An electron in a layer with a Coulomb-like wall potential and a magnetic field: Temple and Lehmann bounds

In effective atomic units, H = −½ d²/dz² − 0.5/z + 0.03125z² acts in the 1D continuum region 0 < z < 4, with ψ = 0 on both walls. A magnetic field B = 0.25 lies in the plane of the walls, and the momentum along them centres its parabola at z = 0. Enclose E, the lowest level.

Bounds, including intermediate ones, are rounded outwards (lower ones down, upper ones up). Gaps and percentages come from the printed numbers.

If E < ρ ≤ E₂, the second level, then (H − E)(H − ρ) ≥ 0. That gives Temple's E ≥ ⟨H⟩ − variance/(ρ − ⟨H⟩) whenever ⟨H⟩ < ρ. The term 0.03125z² is at least 0. Removing the wall at z = 4 lowers every level, to the Coulomb level n = 2, so E₂ ≥ −0.5²/(2·2²) = −0.03125. A share 0.32 of the kinetic energy holds −0.5/z above its level n = 1, −0.125/0.32. The other 0.68 sees the empty cavity, whose second level exceeds 1.233, so E₂ ≥ 0.68·1.233 − 0.125/0.32 ≥ 0.4478. The tangent 0.5/z ≤ (1/8)/z² + 1/2 turns the empty cavity's Bessel order 1/2 into 0. That function's second positive zero exceeds 5.52, so E₂ ≥ 5.52²/32 − 1/2 = 0.4522. Rounding down, take ρ = 0.45.

Put z = 4x and write ψ = f(x). On 0 < x < 1,
  Hf = [−x f″ − (4 − 16x³)f]/(32x).
The measure is dx, and f needs f(0) = 0 and f(1) = 0. The first three basis functions are
  f₁ = x − x²,  Hf₁ = −1/16 + (1/8)x + ½x³ − ½x⁴
  f₂ = x² − x³,  Hf₂ = −1/16 + (1/16)x + (1/8)x² + ½x⁴ − ½x⁵
  f₃ = x³ − x⁴,  Hf₃ = −(3/16)x + (1/4)x² + (1/8)x³ + ½x⁵ − ½x⁶
i, j | ⟨fᵢ, fⱼ⟩ | ⟨fᵢ, Hfⱼ⟩ | ⟨Hfᵢ, Hfⱼ⟩
1, 1 | 1/30 | 1/210 | 269/80640
1, 2 | 1/60 | 9/2240 | 131/32256
2, 2 | 1/105 | 41/10080 | 73/13860
1, 3 | 1/105 | 61/20160 | 3253/887040
2, 3 | 1/168 | 67/20160 | 9197/1774080
3, 3 | 1/252 | 653/221760 | 67567/11531520

Alone, f₁ has ⟨H⟩ = 1/7 ≈ 0.143 and variance 0.07967. Subtracting 0.07967/0.307 ≈ 0.260 gives E ≥ −0.117.
The 2×2 secular equation 5376ε² − 6368ε + 437 = 0 has roots 0.073141 and 1.1114 (rounded up), so E ≤ 0.073141. Lehmann's vector, which maximizes the Temple bound, is near
  f = 3f₁ − 2f₂ = 3x − 5x² + 2x³,
  Hf = −1/16 + (1/4)x − (1/4)x² + (3/2)x³ − (5/2)x⁴ + x⁵,
with ⟨H⟩ = 55/696 ≈ 0.07902 and variance 0.01081. Subtracting 0.01081/0.3710 ≈ 0.02914 gives E ≥ 0.0498.
The 3×3 secular equation 202752ε³ − 807936ε² + 657216ε − 42391 = 0 has roots 0.070504, 1.0272 and 2.8873 (rounded up), so E ≤ 0.070504. Lehmann's vector is near
  f = 8f₁ − 9f₂ + 3f₃ = 8x − 17x² + 12x³ − 3x⁴,
  Hf = 1/16 − (1/8)x − (3/8)x² + (35/8)x³ − (17/2)x⁴ + 6x⁵ − (3/2)x⁶,
with ⟨H⟩ = 3543/49984 ≈ 0.07088 and variance 0.001061. Subtracting 0.001061/0.3791 ≈ 0.00280 gives E ≥ 0.06808.

More polynomials close the gap, which is given relative to Δ = E₂ − E ≈ 0.929:
functions | Ritz upper | Temple with Ritz's vector | Lehmann lower | gap/Δ | seconds
1 | 0.15 | −0.12 | −0.12 | 0.29 | 0.001
2 | 0.074 | 0.038 | 0.050 | 0.026 | 0.003
3 | 0.0706 | 0.0671 | 0.0681 | 0.0027 | 0.004
4 | 0.07037 | 0.07017 | 0.07026 | 1.2e-4 | 0.004
6 | 0.0703645 | 0.0703580 | 0.0703615 | 3.2e-6 | 0.007
8 | 0.0703644099 | 0.0703644059 | 0.0703644083 | 1.7e-9 | 0.01

The lower bound that each floor gives, with three functions (the last is min Hψ/ψ for a polynomial with one node):
floor | ρ | Lehmann
free atom | −0.03125 | no bound
shared kinetic energy | 0.4478 | 0.06816
inverse-square tangent | 0.4522 | 0.06819
local energy | 0.999 | 0.07030
At ρ = 0.45, raising the lower bound from 0.0681 to 0.0703644083 closes 91% of the 3-function gap.

Local-energy bounds on the same level with ∂ψ/∂z = −σψ at z = 4:
σ | lower | upper
0 | 0.01663 | 0.01664
0.2 | 0.02647 | 0.02648
2 | 0.05418 | 0.05419
∞ (ψ = 0) | 0.07036 | 0.07037